Counting the levels of the attractive Hellmann potential

In the continuum in three dimensions, H = −½∇² + V(r) in atomic units, with V(r) = −(1 + 10e^(−r))/r. For E = −0.008, −0.014 and −0.03, limit the number N(ℓ) of levels below E with angular momentum ℓ, and the total Σ(2ℓ + 1)N(ℓ).

Limits and their constants are rounded outwards to the digits shown (lower ones down, upper ones up), before being turned into whole counts; bounds on q may have an extra margin. The tables' limits and the percentages come from the printed numbers.

In t = ln r, N(ℓ) counts the levels of −d²/dt² − q below −λ², where λ = ℓ + ½ and q = r²(E − V)/0.5. At E = −0.008, q = 2r − 0.016r² + 20r e^(−r), which peaks at r ≈ 62 and vanishes at 125. As q ≤ 62.51 ≤ 8.5², only ℓ ≤ 7 can count (Hardy). Each nodal interval needs its own share of ∫q₊^p dt, where q₊ = max(q, 0) (Bargmann for p = 1, otherwise Glaser–Martin–Grosse–Thirring):
∫q₊ dt ≈ 145.00, times 1/2, gives N ≤ 72.51/λ
∫q₊² dt ≈ 5387.1, times 3/16, gives N ≤ 1011/λ³
∫q₊⁴ dt ≈ 1.3966×10⁷, times 945/8192, gives N ≤ 1612000/λ⁷
∫√q₊ dt ≈ 31.659, times 2/π, gives N ≤ 20.16, as V is monotonic (Calogero–Cohn)
Solvable wells in t, with y ∝ r^b, give both limits. Morse's c + A(2y − y²) has ⌈(√A − √(λ² − c))/|b| − ½⌉ levels. A negative count means none. Interval arithmetic proves:
(a) Aimed at ℓ = 0, y = r/62 allows q ≥ 62(2y − y²), so N ≥ ⌈7.374 − λ⌉.
(b) Aimed at ℓ = 5, y = r/62 allows q ≤ 7.59 + 55(2y − y²), so N ≤ ⌈6.917 − √(λ² − 7.59)⌉ for λ² > 7.59.
(c) Aimed at ℓ = 0, y = (r/49)^(2/3) allows q ≤ 78(2y − y²), so N ≤ ⌈12.748 − 3λ/2⌉.
The table has the three integral limits that depend on λ, which are to be rounded down, and the lettered ones, which are to be rounded up. Then come the range that all the limits prove, Calogero and Cohn's included, and the true N from a validated node count.
ℓ | p=1 | p=2 | p=4 | (a) | (b) | (c) | proved | N
0 | 145.1 | 8090 | 207000000 | 6.87 | none | 11.998 | 7–12 | 10
1 | 48.4 | 300 | 94400 | 5.87 | none | 10.50 | 6–11 | 8
2 | 29.1 | 64.8 | 2650 | 4.87 | none | 8.998 | 5–9 | 6
3 | 20.8 | 23.6 | 251 | 3.87 | 4.76 | 7.50 | 4–5 | 4
4 | 16.2 | 11.1 | 43.2 | 2.87 | 3.36 | 5.998 | 3–4 | 3
5 | 13.2 | 6.08 | 10.6 | 1.87 | 2.16 | 4.50 | 2–3 | 2
6 | 11.2 | 3.69 | 3.29 | 0.87 | 1.03 | 2.998 | 1–2 | 1
7 | 9.67 | 2.40 | 1.21 | −0.13 | −0.05 | 1.50 | 0 | 0
The total, 154, is bracketed by 7 + 18 + 25 + 28 + 27 + 22 + 13 = 140 and 12 + 33 + 45 + 35 + 36 + 33 + 26 = 220. For ℓ ≤ 7, Bargmann alone allows 1139, and all the integrals 539. Numerically, as λ rises from ½, N drops at λ ≈ 0.54, 1.32, 1.97, 2.49, 2.88, 3.43, 4.41, 5.41, 6.41 and 7.41. These have Σλ ≈ 36.27 and Σλ³ ≈ 1004, which are 50% and 99% of their Lieb–Thirring limits, 72.51 and 1011.

At E = −0.014, q = r(2 − 0.028r + 20e^(−r)), which peaks at r ≈ 36 and vanishes at 71.4. As q ≤ 35.72 ≤ 6.5², only ℓ ≤ 5 can count. The integrals are about 91.429, 1878.44, 1502500 and 25.605, so N ≤ 45.72/λ, 352.3/λ³, 173400/λ⁷ and 16.31.
(a) Aimed at ℓ = 4, y = r/36 allows q ≥ −1.41 + 37(2y − y²), so N ≥ ⌈5.582 − √(λ² + 1.41)⌉.
(b) Aimed at ℓ = 0, y = r/33 allows q ≥ 33(2y − y²), so N ≥ ⌈5.244 − λ⌉.
(c) Aimed at ℓ = 4, y = r/36 allows q ≤ 7.81 + 28(2y − y²), so N ≤ ⌈4.792 − √(λ² − 7.81)⌉ for λ² > 7.81.
(d) Aimed at ℓ = 0, y = (r/26)^(2/3) allows q ≤ 0.05 + 51(2y − y²), so N ≤ ⌈10.213 − 3√(λ² − 0.05)/2⌉.
ℓ | p=1 | p=2 | p=4 | (a) | (b) | (c) | (d) | proved | N
0 | 91.5 | 2820 | 22200000 | 4.29 | 4.74 | none | 9.55 | 5–10 | 8
1 | 30.5 | 105 | 10200 | 3.66 | 3.74 | none | 7.99 | 4–8 | 6
2 | 18.3 | 22.6 | 285 | 2.81 | 2.74 | none | 6.48 | 3–7 | 5
3 | 13.1 | 8.22 | 26.96 | 1.88 | 1.74 | 2.69 | 4.98 | 2–3 | 2
4 | 10.2 | 3.87 | 4.65 | 0.92 | 0.74 | 1.27 | 3.48 | 1–2 | 1
5 | 8.32 | 2.12 | 1.14 | −0.05 | −0.26 | 0.06 | 1.97 | 0–1 | 0
The total, 74, is bracketed by 5 + 12 + 15 + 14 + 9 = 55 and 10 + 24 + 35 + 21 + 18 + 11 = 119.

At E = −0.03, q = r(2 − 0.06r + 20e^(−r)), which peaks at r ≈ 17 and vanishes at 33.3. As q ≤ 16.67 ≤ 4.5², only ℓ ≤ 3 can count. The integrals are about 53.333, 545.57, 84685 and 19.677, so N ≤ 26.67/λ, 102.3/λ³, 9769/λ⁷ and 12.53.
(a) Aimed at ℓ = 2, y = r/17 allows q ≥ −1.52 + 18(2y − y²), so N ≥ ⌈3.742 − √(λ² + 1.52)⌉.
(b) Aimed at ℓ = 0, y = r/15 allows q ≥ 15(2y − y²), so N ≥ ⌈3.372 − λ⌉.
(c) Aimed at ℓ = 0, y = √(r/11) allows q ≤ 0.07 + 19(2y − y²), so N ≤ ⌈8.218 − 2√(λ² − 0.07)⌉.
ℓ | p=1 | p=2 | p=4 | (a) | (b) | (c) | proved | N
0 | 53.4 | 819 | 1260000 | 2.41 | 2.87 | 7.37 | 3–8 | 6
1 | 17.8 | 30.4 | 572 | 1.80 | 1.87 | 5.27 | 2–6 | 4
2 | 10.7 | 6.55 | 16.1 | 0.95 | 0.87 | 3.25 | 1–4 | 3
3 | 7.62 | 2.39 | 1.52 | 0.03 | −0.13 | 1.24 | 1 | 1
The total, 40, is bracketed by 3 + 6 + 5 + 7 = 21 and 8 + 18 + 20 + 7 = 53.

Where the rounded working above lands on a short decimal, the bound is taken one unit further out, to allow for the digits not shown.